The Hartree–Fock weight in triplet HNSe, from energy moments

HNSe lies in the yz plane, with z pointing from N to Se and H on the +y side. It has N–H = 1.02 Å, N–Se = 1.71 Å and ∠HNSe = 124°. Ĥ is the Coulomb Hamiltonian of 12 electrons (30 more are frozen) in 9 orbitals: 12a′² 13a′² 14a′² 15a′² 5a″² 16a′¹ 6a″¹ of Hartree–Fock (ROHF) in cc-pVDZ, and the 2 virtual combinations closest to the STO-3G space. Its rounded integrals define a finite-basis problem, not the continuum one. Energies are in mEh, with totals counted from E(ROHF) = −2454.772 Eh. The spin-averaged Fock levels are 12a′ −1157 (61% on N), 13a′ −840 (55% on Se), 14a′ −596 (46% on N), 15a′ −476 (68% on N), 5a″ −422 (83% on Se), 16a′ −176 (85% on Se), 6a″ −145 (83% on N), 17a′ 349 (55% on Se) and 18a′ 600 (53% on H). Percentages are uncertified weights of orbitals on atoms and, below, of vectors in excitations i → a of the ROHF determinant (only the largest are listed).

ψ is the lowest of 1722 ³A″ states (in Cs), with energy E₀. Bound w = |⟨Φ|ψ⟩|², for the ROHF determinant Φ, from its Lanczos coefficients a_k (diagonal) and b_k, which encode its energy moments, and a sharp floor under the second level. Bounds are rounded outwards. Widths are taken from the printed bounds; other table entries, intermediate steps and diagnostics use unrounded values.

As exceptions, (V/D)², the share of the variance and the share of the slack come from the printed numbers.

The second ³A″ level (50% 15a′ → 16a′), rounded down, is β = 41. A verified Cholesky factorization of Ĥ − β plus a rank-one term proves that only ψ lies below it (this step needs the whole matrix, and is not timed below). So w is Φ's whole weight below 41. These are the heaviest excitations in ψ, each with the norm V and mean energy D of its part of ĤΦ, and the first-order weight (V/D)² (all uncertified):
excitation | coupling V | energy D | (V/D)² | weight in ψ
15a′ 5a″ → 16a′ 6a″ | 43 | 278 | 0.024 | 0.030
15a′ → 16a′ | 0 | – | 0 | 0.027
5a″ → 6a″ | 0 | – | 0 | 0.026
14a′ 5a″ → 16a′ 6a″ | 28 | 421 | 0.0044 | 0.0064
15a′ 5a″ → 6a″ 17a′ | 72 | 700 | 0.011 | 0.0063

Their V² make up 7.7% of the variance, b₁² = 317.63². With a₁ = 0, Cantelli's inequality gives w ≥ 41²/(41² + 317.63²) ≈ 0.016. Next, a₂ = 1746.67, so the Ritz values are 873.335 ∓ √(873.335² + 317.63²) = −55.97 and 1802.64. As E₀ is below the first, averaging (Ĥ − 1802.64)² in Φ gives w ≤ (317.63² + 1802.64²)/1858.61² ≈ 0.970 (Gauss). For the other side, the pivots of the Lanczos matrix minus β start from d₁ = −41, with d₂ = 1746.67 − 41 + 317.63²/41 = 4166.4. Closing the chain with a* = β + b₂²/d₂ = 41 + 673.90²/4166.4 = 150.0 makes β an eigenvalue, with the levels −181.2, 41 and 2036.9 (Gauss–Radau) and the lowest eigenvector (1, −0.5705, 1.1608). No spectrum with these moments has less weight below β (Chebyshev–Markov–Stieltjes), so w ≥ 1/(1 + 0.5705² + 1.1608²) ≈ 0.374.

Repeating this for 10 steps (21 ms to find a_k and b_k), the lowest levels also enclose E₀ (Lehmann, Ritz). The last column uses the uncertified w = 0.8625:
k | a_k | b_k | d_k | a* | E₀ ≥ | E₀ ≤ | w ≥ | w ≤ | width/(1 − w)
1 | 0 | 318 | −41 | −2420 | −2460.7 | 0 | 0.016 | 1 | 7.2
2 | 1747 | 674 | 4166 | 150 | −181.3 | −55.9 | 0.374 | 0.970 | 4.3
3 | 2125 | 1190 | 1975 | 758 | −97.0 | −62.9 | 0.674 | 0.959 | 2.1
4 | 2430 | 1294 | 1672 | 1043 | −79.7 | −65.8 | 0.803 | 0.951 | 1.1
5 | 2215 | 1410 | 1172 | 1737 | −76.0 | −67.8 | 0.839 | 0.941 | 0.74
6 | 2614 | 1234 | 877 | 1776 | −75.0 | −70.2 | 0.850 | 0.922 | 0.52
7 | 2666 | 1295 | 890 | 1926 | −74.7 | −72.2 | 0.854 | 0.898 | 0.32
8 | 3187 | 1612 | 1261 | 2101 | −74.5 | −73.2 | 0.857 | 0.882 | 0.18
9 | 3810 | 1705 | 1709 | 1742 | −74.33 | −73.66 | 0.859 | 0.874 | 0.11
10 | 3032 | 1291 | 1290 | 1334 | −74.25 | −73.90 | 0.8604 | 0.8684 | 0.058

At k = 3, 66% of the slack is in the lower bound, whose spectrum puts 0.29 at 41. The true second level has 0.087, and the heaviest excited levels have 0.087 at 41 (50% 15a′ → 16a′), 0.0064 at 128 (51% 5a″ → 6a″) and 0.00090 at 715 (32% 13a′ → 17a′), uncertified. Lowering β to −17 or −51 would leave w ≥ 0.303 or 0.019. Knowing E₀ = −74.15 would give Eckart's w ≥ 41/115.15 ≈ 0.356, and Gordon's w ≤ 1/(1 + (74.15/317.63)²) ≈ 0.949, and then [0.801, 0.927] at k = 2, [0.845, 0.904] at k = 3 and [0.856, 0.882] at k = 4.

Varying N–Se, with new orbitals each time:
N–Se | b₁ | a₂ | b₂ | β | w ≥ (Cantelli) | w at k = 2 | w later | heaviest excitation
1.50 Å | 331 | 1924 | 720 | 105 | 0.091 | [0.609, 0.973] | [0.9460, 0.9505] at k = 8 | 1.2% 15a′ 5a″ → 16a′ 6a″
1.71 Å | 318 | 1747 | 674 | 41 | 0.016 | [0.374, 0.970] | [0.8613, 0.8662] at k = 11 | 3.0% 15a′ 5a″ → 16a′ 6a″
2.00 Å | 295 | 1560 | 657 | 1 | 1×10⁻⁵ | [0.150, 0.968] | [0.8337, 0.8379] at k = 15 | 3.1% 15a′ → 16a′
2.30 Å | 289 | 1415 | 701 | −27 | none | [0.028, 0.964] | [0.8393, 0.8437] at k = 18 | 4.7% 15a′² → 17a′²
2.70 Å | 290 | 1286 | 766 | −71 | none | [0, 0.956] | [0.6769, 0.6837] at k = 20 | 15% 15a′ → 17a′

So w falls at each step up to 2.00 Å.